²¹³Pb in the g9/2–i11/2–j15/2 shell model with a quadrupole force

²¹³Pb is modelled as five neutrons outside an inert ²⁰⁸Pb core, in the finite basis of the orbits 1g9/2, 0i11/2 and 0j15/2 at ε = 0, 0.8 and 1.4 MeV. They interact only through the force −0.01 MeV·(r₁r₂/b²)² P₂(cos θ₁₂) between distinct nucleons, for oscillator orbitals of length b. Bound the ground-state energy E, the lowest of 23,841 levels.

Bounds are rounded outwards (lower ones down, upper ones up). Gaps come from the printed numbers.

Diagonal elements of the interaction V, in MeV:
g9/2–g9/2, J = 0, 2, 4, 6, 8: −0.136, −0.089, −0.002, 0.066, 0.025
g9/2–i11/2, J = 1…10: −0.130, −0.104, −0.066, −0.026, 0.018, 0.049, 0.071, 0.061, 0.017, −0.077
g9/2–j15/2, J = 3…12: −0.139, −0.095, −0.048, −0.0005, 0.041, 0.070, 0.080, 0.061, 0.006, −0.095
i11/2–i11/2, J = 0, 2, 4, 6, 8, 10: −0.138, −0.104, −0.037, 0.036, 0.070, 0.008
i11/2–j15/2, J = 2…13: −0.147, −0.119, −0.084, −0.045, −0.006, 0.031, 0.061, 0.078, 0.077, 0.051, −0.006, −0.101
j15/2–j15/2, J = 0, 2, 4, 6, 8, 10, 12, 14: −0.178, −0.154, −0.101, −0.030, 0.040, 0.086, 0.076, −0.025
Between J = 0 pairs in g9/2, i11/2, j15/2, V ≈ [−0.136, −0.003, 0; −0.003, −0.138, 0; 0, 0, −0.178].

Average over all determinants of (g9/2)⁵. Pair counts times means of the unrounded V are 10·0.0152 for g9/2–g9/2. With Σε = 0, this centroid gives E ≤ 0.16.

H is the sum over 10 pairs of V + (ε₁ + ε₂)/4, whose lowest eigenvalues are at least −0.137 (J = 0⁺), −0.091 (J = 2⁺), −0.004 (J = 4⁺) and 0.024 (J = 8⁺). So E ≥ 10·(−0.137) ≥ −1.37. By Sasaki's bound one pair state holds at most (5 − 1)/2 = 2 pairs, so filling the multiplets gives E ≥ 2·(−0.137) + 8·(−0.091) ≥ −1.01.

Minimizing ⟨H⟩ over two-body density matrices that obey necessary conditions gives a lower bound. Coupled to good angular momentum, the matrix has 91 entries. D, Q and G require ⟨O†O⟩ ≥ 0 for O = aa, a†a† and a†a, and T1 and T2 require ⟨O†O + OO†⟩ ≥ 0 for a†a†a† and a†a†a, in blocks labelled by the rank and parity of O. Where a row's optimum clearly violates a block not yet imposed, one is named.
conditions | blocks, largest size | E ≥ | gap | violated eigenvalue | time
D | 25, 4 | −1.364 | 651% | G(1⁺): −1.5 | 40 ms
DQ | 50, 4 | −1.364 | 651% | G(1⁺): −1.5 | 0.1 s
DG | 53, 5 | −0.217 | 86% | T2(3/2⁺): −0.41 | 0.2 s
DQG | 78, 5 | −0.217 | 86% | T2(3/2⁺): −0.41 | 0.2 s
+T1 | 117, 24 | −0.117 | 36% | T2(15/2⁺): −0.066 | 0.9 s
+T2 | 160, 73 | −0.110 | 33% | – | 8 s
From above, Hartree–Fock (0.5 s) gives 0.005 and diagonalization in the better parity sector (11,944 states, 1 s) gives −0.043. So −0.110 ≤ E ≤ −0.043 MeV, with the lower bound from the +T2 row, whose own certificate isn't printed. Gaps to that upper bound are shares of 0.203 MeV, the trial state's gain below the centroid.

In the trial state, the DQG certificate's squares make up its gap of 0.174 MeV (G 72%, D 28%). Of its 28 G blocks, these matter most. Listed, from unrounded values, are the lowest eigenvalue at the DQ optimum, the MeV lost if the block is dropped, and its squares' value in the trial state.
block | eigenvalue | loss | value
(1⁺) | −1.50 | 0.058 | 0.03
(3⁺) | −1.50 | 0.057 | 0.06

The orbits' occupations (uncertified), and the number of pairs in the fullest J = 0 state, with I the total spin:
optimum | g9/2 | i11/2 | j15/2 | pairs | ⟨I²⟩
DQ | 5.00 | <0.001 | <0.001 | 10.00 | −371.3
DQG | 5.00 | <0.001 | <0.001 | 0.24 | 0.0
+T1 | 5.00 | 0.003 | <0.001 | 1.18 | 0.0
+T2 | 5.00 | 0.003 | <0.001 | 1.69 | 0.0
Hartree–Fock | 5.00 | 0.002 | 0 | 0.38 | 22.2
diagonalization | 5.00 | 0.002 | 0 | 0.40 | 15.8
The +T2 optimum is still no state, as an odd number of nucleons has ⟨I²⟩ ≥ 3/4.

With ⟨H⟩ ≤ −0.04 added, the last rung proves that the lowest state has, on average, 4.84 to 5.00 nucleons in g9/2, 0.00 to 0.16 in i11/2 and 0.00 to 0.07 in j15/2.